Five protons and six neutrons in the 0f7/2 shell with an attraction in J = 4 pairs alone: bounds on the lowest I = 5/2, T = 1/2 level

Five protons and six neutrons occupy one j = 7/2 orbit, a finite basis of 16 states. In MeV,
H = −n₄,
where n_J counts the pairs of angular momentum J = 0, …, 7 (isospin 1 for even J, 0 for odd). The lowest level thus has as many J = 4 pairs as its quantum numbers permit. Bound E, the lowest of the eight levels with total spin I = 5/2 and isospin T = 1/2.

Bounds are rounded outwards (lower ones down, upper ones up). Gaps and percentages come from the printed numbers.

⟨H⟩ depends only on the mean n_J ≥ 0, so minimizing it under any conditions that every state obeys bounds E from below. There are 11·10/2 = 55 pairs, so E ≥ 55·(−1) = −55. Written as a sum over pairs, T² fixes Y = n₀ + n₂ + n₄ + n₆ at T(T + 1)/2 + 3·11·9/8 = 75/2. Likewise I² fixes X = 2 n₁ + 6 n₂ + 12 n₃ + 20 n₄ + 30 n₅ + 42 n₆ + 56 n₇ at I(I + 1) + 11·9·j(j + 1) = 35/4 + 6237/4 = 1568. These sum rules give −37.50, at n₄ = 75/2, n₅ = 81/13 and n₇ = 293/26.

The square of the rank-k multipole operator (k = 2, …, 7) can't be negative. Recoupled into pairs, it is G_k = 11 + 2 Σ R_k(J) n_J ≥ 0, with R_k(J) = −8(−1)^J{7/2 7/2 J; 7/2 7/2 k} (a 6j symbol). The isovector one (k ≥ 1) is G′_k = 33 + 2 (Σ_(J even) − 3 Σ_(J odd)) R_k(J) n_J ≥ 0. The five holes form pairs too. In a channel of w = 2J + 1 (singlet) or 3(2J + 1) (triplet) states, reordering the operators counts h_J = n_J + w(1 − 2·11/16) ≥ 0 of them, so n₀ ≥ 9/8, n₁ ≥ 9/8, n₂ ≥ 45/8, n₃ ≥ 21/8, n₄ ≥ 81/8, n₅ ≥ 33/8, n₆ ≥ 117/8 and n₇ ≥ 45/8. The SO(5) quasi-spin Casimir gives n₀ = [(11 − v)(11 − v)/4 + t(t + 1) − 3/4]/8 at seniority v and reduced isospin t. State counting allows (v, t) = (3, 3/2), (3, 1/2) and (5, 1/2), with n₀ = 19/8, 2 and 9/8, so n₀ ≤ 19/8.

Of these 22 inequalities the minimum violates eleven. Each step imposes the violated one that raises the bound most. Only the closest runners-up are named, and bounds come from the unrounded minima.
1. Imposing n₆ ≥ 117/8 gives E ≥ −22.88, at n₃ = 115/72, n₄ = 183/8, n₅ ≈ 15.90 and n₆ = 117/8. In its place, G₅ (which was −18) would give −26.30, G′₁ (which was −45) would give −29.42 and n₂ ≥ 45/8 would give −31.88.
2. Imposing n₂ ≥ 45/8 gives E ≥ −17.25, at n₂ = 45/8, n₄ = 69/4, n₅ = 405/26, n₆ = 117/8 and n₇ = 25/13. In its place, n₀ ≥ 9/8 would give −21.75, G₅ (which was −1.5) would give −22.38 and n₁ ≥ 9/8 would give no gain.
3. Imposing n₀ ≥ 9/8 gives E ≥ −16.13, at n₀ = 9/8, n₂ = 45/8, n₄ = 129/8, n₅ = 765/52, n₆ = 117/8 and n₇ = 145/52. In its place, n₁ ≥ 9/8 would give no gain.
4. Imposing n₁ ≥ 9/8 gains nothing, but moves the minimum to n₀ = 9/8, n₁ = 9/8, n₂ = 45/8, n₄ = 129/8, n₅ = 99/8, n₆ = 117/8 and n₇ = 4.
5. Imposing n₃ ≥ 21/8 gains nothing, but moves the minimum to n₀ = 9/8, n₁ = 9/8, n₂ = 45/8, n₃ = 21/8, n₄ = 129/8, n₅ ≈ 7.93, n₆ = 117/8 and n₇ ≈ 5.82.
6. G₂ = 11 + (210 n₀ + 170 n₁ + 98 n₂ + 10 n₃ − 70 n₄ − 110 n₅ − 70 n₆ + 98 n₇)/105 is −2.8 there. Imposing G₂ ≥ 0 gains nothing, but moves the minimum to n₀ = 9/8, n₁ = 9/8, n₂ = 45/8, n₃ = 247/66, n₄ = 129/8, n₅ = 145/24, n₆ = 117/8 and n₇ = 145/22.
Now all 22 hold, and n₃ ≥ 21/8 is no longer tight. The linear program's multipliers give a certificate, in which no term after the first is negative in this sector. Using Σ n_J = 55,
H = −16.125 + h₆ + h₂ + h₀ − (Y − 75/2) ≥ −16.125.
Leaving out one group at a time, the linear program falls to −19.03 without the hole pairs, and can spare seniority, the G′_k, the even-rank G_k or the odd-rank G_k.

Trial states in this sector bound E from above. One of greatest G₂, with n_J ≈ 2.05, 1.99, 8.49, 3.21, 10.81, 4.19, 16.15, 8.12, gives E ≤ −10.81. The best I = 5/2, T = 1/2 vector in 117 determinants (70 ms), with n_J ≈ 1.15, 1.28, 6.80, 3.93, 14.63, 4.99, 14.92, 7.29, gives E ≤ −14.62. The best vector's excess of 1.51 MeV over −16.13 comes from the certificate's terms (multiplier times value in the unrounded state), led by 1·1.18 for h₂ (78%) and 1·0.295 for h₆ (20%).

For O of the form a†a†a† (T1) or a†a†a (T2), the three-body terms of O†O + OO† ≥ 0 cancel, which leaves 37 matrix conditions on the n_J, of size ≤ 8. Another minimum of the linear program violates ten, above all T2 at rank 7/2 and isospin 1/2. With all 37, a minimum (uncertified) has n_J ≈ 1.13, 1.64, 6.14, 3.12, 15.61, 5.75, 14.63, 6.99.
conditions | E ≥ | gap | time
sum rules | −37.50 | 890% | <1 ms
linear program | −16.13 | 59% | 2 ms
+ T1 | −16.13 | 59% | 10 ms
+ T2 | −15.62 | 39% | 40 ms
Gaps to the upper bound are shares of the 2.57 MeV of binding below −12.05, the mean energy of all T = 1/2 states. So −15.62 ≤ E ≤ −14.62 MeV, with the lower bound from the T2 row, whose own certificate isn't printed.

Nearby spins have these numbers of levels, two lower bounds and upper bound.
I | levels | linear program | + T1, T2 | E ≤
1/2 | 3 | −16.13 | −15.62 | −13.65
3/2 | 6 | −16.13 | −15.62 | −14.05
5/2 | 8 | −16.13 | −15.62 | −14.62
7/2 | 10 | −16.13 | −15.62 | −14.13
9/2 | 10 | −16.13 | −15.62 | −14.78
11/2 | 10 | −16.13 | −15.63 | −14.67
13/2 | 9 | −16.13 | −15.53 | −13.98
15/2 | 8 | −16.13 | −15.23 | −14.07
The lowest T = 1/2 level lies at or below −14.78. Run on all 14 possible spins, listed or not, the linear program leaves I ≤ 19/2 for it, the least bound among the rest being −14.25 at I = 21/2. Adding T1 and T2 leaves I ≤ 17/2, the least bound among the rest being −14.47 at I = 19/2.